¹⁴²Sn in the f7/2–p3/2–p1/2–h9/2–f5/2 shell model with pairing and quadrupole forces

¹⁴²Sn is modelled as ten neutrons outside an inert ¹³²Sn core, in the finite basis of the orbits 1f7/2, 2p3/2, 2p1/2, 0h9/2 and 1f5/2 at ε = 0, 0.9, 1.4, 1.6 and 2 MeV. They interact only through pairing of time-reversed states, with G = 0.1 MeV (so that a J = 0 pair in one orbit gains (j + ½)G), and the force −0.02 MeV·(r₁r₂/b²)² P₂(cos θ₁₂) between distinct nucleons, for oscillator orbitals of length b. Bound the ground-state energy E, the lowest of 2,013,833 levels.

Bounds are rounded outwards (lower ones down, upper ones up). Gaps come from the printed numbers, and each set of other percentages is rounded to sum to 100%, counting any unlisted rest.

Some diagonal elements of the interaction V, in MeV:
f7/2–f7/2, J = 0, 2, 4, 6: −0.60, −0.09, 0.07, 0.07
f7/2–p3/2, J = 2…5: −0.13, 0.07, 0.03, 0.13
f7/2–p1/2, J = 3, 4: 0, 0
p3/2–p3/2, J = 0, 2: −0.37, 0.10
p3/2–p1/2, J = 1, 2: 0.17, 0.03
p1/2–p1/2, J = 0: −0.10
Between J = 0 pairs in f7/2, p3/2, p1/2, h9/2, f5/2, V ≈ [−0.60, −0.54, −0.20, −0.46, −0.37; −0.54, −0.37, −0.38, −0.32, −0.30; −0.20, −0.38, −0.10, −0.22, −0.42; −0.46, −0.32, −0.22, −0.70, −0.55; −0.37, −0.30, −0.42, −0.55, −0.49].

Average over all determinants of (f7/2)⁸ (p3/2)². Pair counts times means of the unrounded V are 28·0.0145 for f7/2–f7/2, 16·0.0463 for f7/2–p3/2 and 1·0.0230 for p3/2–p3/2. With Σε = 1.8, this centroid gives E ≤ 2.97.

H is the sum over 45 pairs of V + (ε₁ + ε₂)/9, whose lowest eigenvalues are at least −1.778 (J = 0), −0.335 (J = 2), −0.225 (J = 4) and −0.152 (J = 0). So E ≥ 45·(−1.778) ≥ −80.01. By Yang's bound one pair state holds at most 10·22/(2·30) = 11/3 pairs, so filling the multiplets gives E ≥ (11/3)·(−1.778) + (55/3)·(−0.335) + 23·(−0.225) ≥ −17.84.

Minimizing ⟨H⟩ over two-body density matrices that obey necessary conditions gives a lower bound. Coupled to good angular momentum, the matrix has 241 entries. D, Q and G require ⟨O†O⟩ ≥ 0 for O = aa, a†a† and a†a, and T1 and T2 require ⟨O†O + OO†⟩ ≥ 0 for a†a†a† and a†a†a, in blocks labelled by the rank of O. Where a row's optimum clearly violates a block not yet imposed, one is named.
conditions | blocks, largest size | E ≥ | gap | violated eigenvalue | time
D | 9, 11 | −79.99 | 4243% | G(1): −3.7 | 60 ms
DQ | 18, 11 | −79.99 | 4243% | G(1): −3.7 | 0.2 s
DG | 19, 20 | −1.72 | 146% | T2(7/2): −0.19 | 0.3 s
DQG | 28, 20 | −1.72 | 146% | T2(7/2): −0.19 | 0.4 s
+T1 | 40, 65 | −1.57 | 138% | T2(5/2): −0.17 | 3 s
+T2 | 53, 204 | −0.02 | 57% | – | 51 s
From above, Hartree–Fock (0.2 s) gives 2.71 and seniority 0 (71 states, 0.1 s) gives 1.06. So −0.02 ≤ E ≤ 1.06 MeV, with the lower bound from the +T2 row, whose own certificate isn't printed. Gaps to that upper bound are shares of 1.91 MeV, the trial state's gain below the centroid, and include that state's own error.

In the trial state, the DQG certificate's squares make up its gap of 2.78 MeV (D 59%, G 41%). Of its 10 G blocks, these matter most. Listed, from unrounded values, are the lowest eigenvalue at the DQ optimum, the MeV lost if the block is dropped, its squares' value in the trial state, and the main transitions in its leading square (where that is well determined).
block | eigenvalue | loss | value | transitions
(3) | −3.73 | 1.1 | 0.14 | 15% f7/2→f7/2, 14% h9/2→f7/2, 10% f5/2→p1/2
(1) | −3.73 | 0.81 | 0.02 | 54% f7/2→f7/2, 27% h9/2→h9/2, 8% p3/2→p3/2
(5) | −3.47 | 0.52 | 0.21 | 28% p3/2→f7/2, 22% f5/2→f5/2, 11% f7/2→p3/2
(4) | −3.47 | 0.47 | 0.39 | 28% f5/2→p3/2, 25% p1/2→f7/2, 11% f5/2→f7/2
(2) | −3.47 | 0.45 | 0.14 | 31% h9/2→f7/2, 14% f5/2→p3/2, 12% p3/2→f7/2
(6) | −2.75 | 0.26 | 0.10 | 49% f5/2→f7/2, 28% h9/2→p3/2, 13% h9/2→f7/2
(7) | −3.24 | 0.061 | 0.02 | 42% f5/2→h9/2, 39% h9/2→f5/2, 16% h9/2→h9/2
(0) | 2.33 | 0.032 | 0.11 | –

The orbits' occupations (uncertified), and the number of pairs in the fullest J = 0 state, with I the total spin:
optimum | f7/2 | p3/2 | p1/2 | h9/2 | f5/2 | pairs | ⟨I²⟩
DQ | 3.24 | 1.86 | 0.80 | 2.33 | 1.76 | 45.00 | −1054.0
DQG | 4.01 | 1.10 | 0.74 | 2.63 | 1.52 | 2.49 | 0.7
+T1 | 3.96 | 1.09 | 0.70 | 2.79 | 1.46 | 2.55 | 0.6
+T2 | 5.74 | 0.98 | 0.52 | 1.90 | 0.87 | 2.23 | 3.5
Hartree–Fock | 7.94 | 1.44 | 0.51 | 0.03 | 0.09 | 0.98 | 6.0
seniority 0 | 6.91 | 1.17 | 0.42 | 1.07 | 0.42 | 2.26 | 0

With ⟨H⟩ ≤ 1.06 added, the last rung proves that the lowest state has, on average, 3.65 to 7.76 nucleons in f7/2, 0.07 to 2.78 in p3/2, 0.00 to 1.79 in p1/2, 0.13 to 3.80 in h9/2 and 0.00 to 2.41 in f5/2. So f7/2 holds at least 0.24 fewer than the 8 of simple filling.